Quantum Max Cut on a graph with 10 vertices and 16 edges

On 10 qubits, hᵢⱼ = (1 − SWAPᵢⱼ)/2 projects on a singlet. Bound the top eigenvalue λ of Σ hᵢⱼ over the 16 edges 1–2, 1–4, 2–3, 3–4, 3–5, 3–7, 4–5, 4–7, 5–6, 5–8, 6–7, 6–8, 6–10, 7–8, 8–9, 9–10.

Bounds are rounded outwards (lower ones down, upper ones up). Percentages come from the printed bounds, and the share of λ that the matching achieves is rounded down.

Any state's score bounds λ from below. A maximum cut, {1,3,5,7,9,10} | {2,4,6,8}, misses 3–5, 3–7, 6–8, 9–10, and scores 12/2 as a product state. Singlets on the matching 1–2, 3–7, 4–5, 6–10, 8–9 leave 1/4 on the other edges, and score 5 + 11/4 = 7.75.

From above, a star of d edges has Σh ≤ (d+1)/2, so the positive parts of 2⟨h⟩ − 1 form a fractional matching. Its dual, yᵢ + yⱼ ≥ 1 with y = 1/2 on every vertex, gives λ ≤ (16 + 5)/2 = 10.5.

Squares of Hermitian operators are nonnegative, and expand by h² = h and {hᵢⱼ, hᵢₖ} = (hᵢⱼ + hᵢₖ − hⱼₖ)/2. Images are under the 16 symmetries generated by (6 8)(9 10), (5 7), (1 2)(3 4) and (1 9)(2 10)(3 6)(4 8).
  (3 − 2(h₁,₂ + h₁,₄))² = 9 − 6(h₁,₂ + h₁,₄) − 2h₂,₄, weight 6, 4 images
  (9 − 4(h₁,₄ + h₄,₅ + h₄,₇) − 3h₃,₄)² = 81 − 34(h₁,₄ + h₄,₅ + h₄,₇) − 27h₃,₄ − 6(h₁,₃ + h₃,₅ + h₃,₇) − 8(h₁,₅ + h₁,₇ + h₅,₇), weight 1, 4 images
  (9 − 4(h₃,₅ + h₄,₅ + h₅,₆ + h₅,₈))² = 81 − 32(h₃,₅ + h₄,₅ + h₅,₆ + h₅,₈) − 8(h₃,₄ + h₃,₆ + h₃,₈ + h₄,₆ + h₄,₈ + h₆,₈), weight 1, 2 images
The weighted sum is ≥ 0, with constant 4×6×9 + 4×81 + 2×81 = 702. Dropping non-edges, each coefficient of −h should reach 72:
  1–2, 9–10: 2×6×6 = 72
  1–4, 2–3, 6–10, 8–9: 6×6 + 34 = 70, short by 2 each
  3–4, 6–8: 2×27 + 2×8 = 70, short by 2 each
  8 edges like 3–5: 6 + 34 + 32 = 72
Since h ≤ 1, λ ≤ (702 + 12)/72 < 9.9167.

Diagonalization certifies 8.78164 ≤ λ ≤ 8.78165. Measured from the lower end, the stars are 20% off and these squares 13%. At level k of a hierarchy, a semidefinite program finds the best sum of squares of degree-k polynomials in Paulis or swaps:
  Pauli level 1 (10 moments): λ ≤ 12.1452, 38% off
  swap level 1 (88 moments): λ ≤ 9.1146, 3.8% off
  Pauli level 2 (88 moments): λ ≤ 8.9021, 1.4% off
  swap level 1 plus products of two edges (248 moments, 0.2 s): λ ≤ 8.78165, <0.001% off

Uncertified ⟨h⟩ at swap level 1 (in brackets, one of several top eigenstates, symmetrized), for one edge of each symmetry class: 0.71 (0.76) on 1–2, 0.68 (0.60) on 1–4, 0.34 (0.32) on 3–4, 0.54 (0.53) on 3–5. The relaxation puts 4.065 on the 10 pairs within {1…5}, where a total spin ≥ 1/2 allows (5 − 1)(5 + 3)/8 = 4. That constraint with its symmetry images gives 9.0647, closing 15% of the gap.

Total spin 5 scores 0. For each lower total spin S, the top eigenvalue, and its bound from swap level 1 with ⟨hS²⟩ = S(S+1)⟨h⟩ imposed:
  S = 4, irrep [9,1], dimension 10 − 1 = 9: x/2 ≈ 3.225, where x² − 8x + 10 = 0; bound 3.229
  S = 3, irrep [8,2], dimension 45 − 10 = 35: 5.438; bound 5.696
  S = 2, irrep [7,3], dimension 120 − 45 = 75: 7.119; bound 7.563
  S = 1, irrep [6,4], dimension 210 − 120 = 90: 8.547; bound 8.752
  S = 0, irrep [5,5], dimension 252 − 210 = 42: 8.782; bound 9.094
Only S = 0 has a bound reaching λ.

By the printed squares alone, the matching achieves 7.75/9.9167 ≥ 78.1% of λ.